Particular solutions in a convex hexagon

The vertices are A(0, 0), B(4, 0), C(5, 1), D(4, 2), E(2, 2) and F(0, 1), anticlockwise. Enclose the lowest eigenvalues of the continuum −∇² with hard walls.

Bounds are rounded outwards (lower ones down, upper ones up), and the relative error ε is rounded up.

In polar coordinates about a corner, with θ = 0 on the next side and continuous across the polygon, write [ν] = J_ν(1.8r) sin νθ. If ν is a multiple of 180°/angle, this vanishes on both adjacent sides. The sum u of the terms below solves −∇²u = 1.8²u exactly, and is fitted to be small on the walls. Every fit starts from an accurate finite-element estimate of the level.

corner | angle | terms | r, θ at (2.8, 1) | value there
A | 90° | 2.07[2] + 0.85[4] | 2.973, 19.7° | 0.2393
B | 135° | 1.32[4/3] + 0.09[8/3] − 1.47[4] | 1.562, 95.2° | 0.4289
C | 90° | 0.29[2] + 0.85[4] | 2.200, 45.0° | 0.1084
D | 135° | 1.3[4/3] − 0.01[8/3] + 0.18[4] | 1.562, 39.8° | 0.5111
E | 153.43° | 1.45[1.173] + 0.79[2.346] − 0.63[3.519] | 1.281, 102.1° | 0.4683
F | 116.57° | −0.11[1.544] + 1.15[3.088] − 1.27[4.633] | 2.800, 90.0° | −0.7525

side | u at its midpoint, corner by corner | proved bound on its size along the side
AB | −0.3557 − 0.2888 + 0.5805 + 0.0580 = −0.0060 | 0.0081
BC | −0.0840 + 0.3857 − 0.5912 + 0.2892 = −0.0003 | 0.0061
CD | −0.1341 + 0.2402 − 0.3357 + 0.2283 = −0.0013 | 0.0046
DE | −0.4192 + 0.5215 + 0.2947 − 0.3967 = 0.0003 | 0.0068
EF | 0.8195 − 0.7447 − 0.0400 − 0.0467 = −0.0119 | 0.013
FA | −0.0697 + 0.1323 + 0.0314 − 0.0927 = 0.0013 | 0.0055

On the disc of radius 1 about (2.8, 1), the angular mean of u is 1.004 J₀(1.8r), whose square integrates to 1.004²π×1²(J₀² + J₁²), with J₀ = 0.340 and J₁ = 0.582 at the rim. So ‖u‖ ≥ 1.19. Then ε = (wall maximum)√area/‖u‖ ≤ 0.013√8/1.19 ≤ 0.031, and Moler–Payne puts a level between 1.8²/(1 ± ε), in [3.14, 3.35]. It is λ₁, since finite elements prove λ₂ ≥ 5.17. Longer sums, with the wavenumber refitted, give:

terms | relative error ε | lower | upper | time
24 | 0.0029 | 3.215 | 3.235 | 0.3 s
32 | 2.9×10⁻⁵ | 3.22520 | 3.22540 | 0.4 s
40 | 3.6×10⁻⁶ | 3.225291 | 3.225315 | 0.5 s
48 | 8.1×10⁻⁷ | 3.2253007 | 3.2253060 | 0.6 s

With one corner left out and all 40 terms placed at the others, ε is 0.029 without E (ν = 1.173), 0.020 without B (ν = 4/3), 0.017 without D (ν = 4/3), 0.0023 without F (ν = 1.544), 9.1×10⁻⁶ without A (ν = 2) and 3.1×10⁻⁶ without C (ν = 2).

Higher levels are enclosed in the same way, and numbered by finite-element bounds on their neighbours.

level | the one before ≤ | the next ≥ | ε, 48 terms | enclosure
2 | 3.23 | 7.72 | 4.8×10⁻⁶ | 5.217314 to 5.217365
3 | 5.22 | 10.7 | 1.1×10⁻⁵ | 7.81529 to 7.81548
4 | 7.82 | 10.9 | 5.2×10⁻⁶ | not identified